A characteristic polynomial for hard-core bosons on an open chain of four sites

The bonds ⟨ij⟩ are 1–2, 2–3, 3–4. N bosons, at most one to a site, have H = Σ [V nᵢnⱼ − t(bᵢ†bⱼ + bⱼ†bᵢ)]. Enclose the lowest eigenvalue E₀ for
  (a) N = 2; t = 1; V = 2
  (b) N = 2; t = 2; V = 1
  (c) N = 2; t = 2 on 2–3 and 3 elsewhere; V = −2 on 2–3 and 2 elsewhere
  (d) N = 2; t = 1; V = 8

Bounds are rounded outwards (lower ones down, upper ones up). Percentages come from the rounded numbers as printed.

(a) No off-diagonal element is positive, so by Perron–Frobenius some ground state is nonnegative and has every symmetry. Up to the site permutation (1 4)(2 3), the amplitudes (with their weights) are ψ₁ on 1100 (2), ψ₂ on 1010 (2), ψ₃ on 1001 (1), ψ₄ on 0110 (1). The weight w counts the configurations that share an amplitude. H is symmetric for the squared norm Σ wψ², and ⟨H⟩ = Σ wψ(Hψ)/Σ wψ². On the amplitudes, H acts as
  (Hψ)₁ = 2ψ₁ − ψ₂
  (Hψ)₂ = −ψ₁ − ψ₃ − ψ₄
  (Hψ)₃ = −2ψ₂
  (Hψ)₄ = −2ψ₂ + 2ψ₄
The sums of the principal minors, size by size, are 2 + 2 = 4; −1 + 4 − 2 − 2 = −1; −4 − 6 − 4 = −14; −8. So q(x) = det(x − H) = x⁴ − 4x³ − x² + 14x − 8 = (x − 2)(x³ − 2x² − 5x + 4).

Expand about a whole number just below the spectrum: q(−2 + u) = u⁴ − 12u³ + 47u² − 62u + 8. The roots u are real because H is Hermitian, and positive because the signs alternate. With cₖ the coefficient of uᵏ, Σ 1/u = −c₁/c₀ and Σ 1/u² = (c₁² − 2c₀c₂)/c₀², and each sum exceeds the term of the lowest root. Σ 1/u = 31/4 gives E₀ ≥ −1.8710 (Newton's step), and Σ 1/u² = (62² − 2·8·47)/8² gives E₀ ≥ −2 + 8/√3092 ≥ −1.8562. The quotient of the sums is a weighted mean of the roots, so E₀ ≤ −2 + 62·8/3092 ≤ −1.8395. The trial state ψ = (2, 8, 9, 4) has Hψ = (−4, −15, −16, −8) and ⟨H⟩ = (−16 − 240 − 144 − 32)/(8 + 128 + 81 + 16) = −432/233 ≤ −1.8540.

Hence −1.8562 ≤ E₀ ≤ −1.8540, a gap of 0.12% of the trial energy's depth below the best unsymmetrized configuration (at 0). Numerically (uncertified) E₀ ≈ −1.85577, so the upper bound has 80% of the slack.

(b) Now
  (Hψ)₁ = ψ₁ − 2ψ₂
  (Hψ)₂ = −2ψ₁ − 2ψ₃ − 2ψ₄
  (Hψ)₃ = −4ψ₂
  (Hψ)₄ = −4ψ₂ + ψ₄
The minors add to 1 + 1 = 2; −4 + 1 − 8 − 8 = −19; −8 − 12 − 8 = −28; −8. So q(x) = x⁴ − 2x³ − 19x² + 28x − 8 = (x − 1)(x³ − x² − 20x + 8).

Now q(−5 + u) = u⁴ − 22u³ + 161u² − 432u + 252. Σ 1/u = 12/7 gives E₀ ≥ −4.4167, and Σ 1/u² = (432² − 2·252·161)/252² gives E₀ ≥ −5 + 252/√105480 ≥ −4.2241. Their quotient gives E₀ ≤ −5 + 432·252/105480 ≤ −3.9679. The trial state ψ = (2, 5, 5, 4) has Hψ = (−8, −22, −20, −16) and ⟨H⟩ = (−32 − 220 − 100 − 64)/(8 + 50 + 25 + 16) = −416/99 ≤ −4.2020.

Hence −4.2241 ≤ E₀ ≤ −4.2020, a gap of 0.53% of the trial energy's depth below the best unsymmetrized configuration (at 0). Numerically E₀ ≈ −4.2066, so the lower bound has 79% of the slack.

(c) Now
  (Hψ)₁ = 2ψ₁ − 2ψ₂
  (Hψ)₂ = −2ψ₁ − 3ψ₃ − 3ψ₄
  (Hψ)₃ = −6ψ₂
  (Hψ)₄ = −6ψ₂ − 2ψ₄
The minors add to 2 − 2 = 0; −4 − 4 − 18 − 18 = −44; −36 − 28 + 36 = −28; 72. So q(x) = x⁴ − 44x² + 28x + 72.

Now q(−7 + u) = u⁴ − 28u³ + 250u² − 728u + 121. Σ 1/u = 728/121 gives E₀ ≥ −6.8338, and Σ 1/u² = (728² − 2·121·250)/121² gives E₀ ≥ −7 + 121/√469484 ≥ −6.8235. Their quotient gives E₀ ≤ −7 + 728·121/469484 ≤ −6.8123. The trial state ψ = (2, 8, 7, 10) has Hψ = (−12, −55, −48, −68) and ⟨H⟩ = (−48 − 880 − 336 − 680)/(8 + 128 + 49 + 100) = −648/95 ≤ −6.8210.

Hence −6.8235 ≤ E₀ ≤ −6.8210, a gap of 0.052% of the trial energy's depth below the best unsymmetrized configuration (at −2). Numerically E₀ ≈ −6.82328, so the upper bound has 91% of the slack.

(d) Now
  (Hψ)₁ = 8ψ₁ − ψ₂
  (Hψ)₂ = −ψ₁ − ψ₃ − ψ₄
  (Hψ)₃ = −2ψ₂
  (Hψ)₄ = −2ψ₂ + 8ψ₄
The minors add to 8 + 8 = 16; −1 + 64 − 2 − 2 = 59; −16 − 24 − 16 = −56; −128. So q(x) = x⁴ − 16x³ + 59x² + 56x − 128 = (x − 8)(x³ − 8x² − 5x + 16).

Now q(−2 + u) = u⁴ − 24u³ + 179u² − 404u + 140. Σ 1/u = 101/35 gives E₀ ≥ −1.6535, and Σ 1/u² = (404² − 2·140·179)/140² gives E₀ ≥ −2 + 140/√113096 ≥ −1.5838. Their quotient gives E₀ ≤ −2 + 404·140/113096 ≤ −1.4998. The trial state ψ = (1, 9, 11, 2) has Hψ = (−1, −14, −18, −2) and ⟨H⟩ = (−2 − 252 − 198 − 4)/(2 + 162 + 121 + 4) = −456/289 ≤ −1.5778.

Hence −1.5838 ≤ E₀ ≤ −1.5778, a gap of 0.38% of the trial energy's depth below the best unsymmetrized configuration (at 0). Numerically E₀ ≈ −1.57944, so the lower bound has 73% of the slack.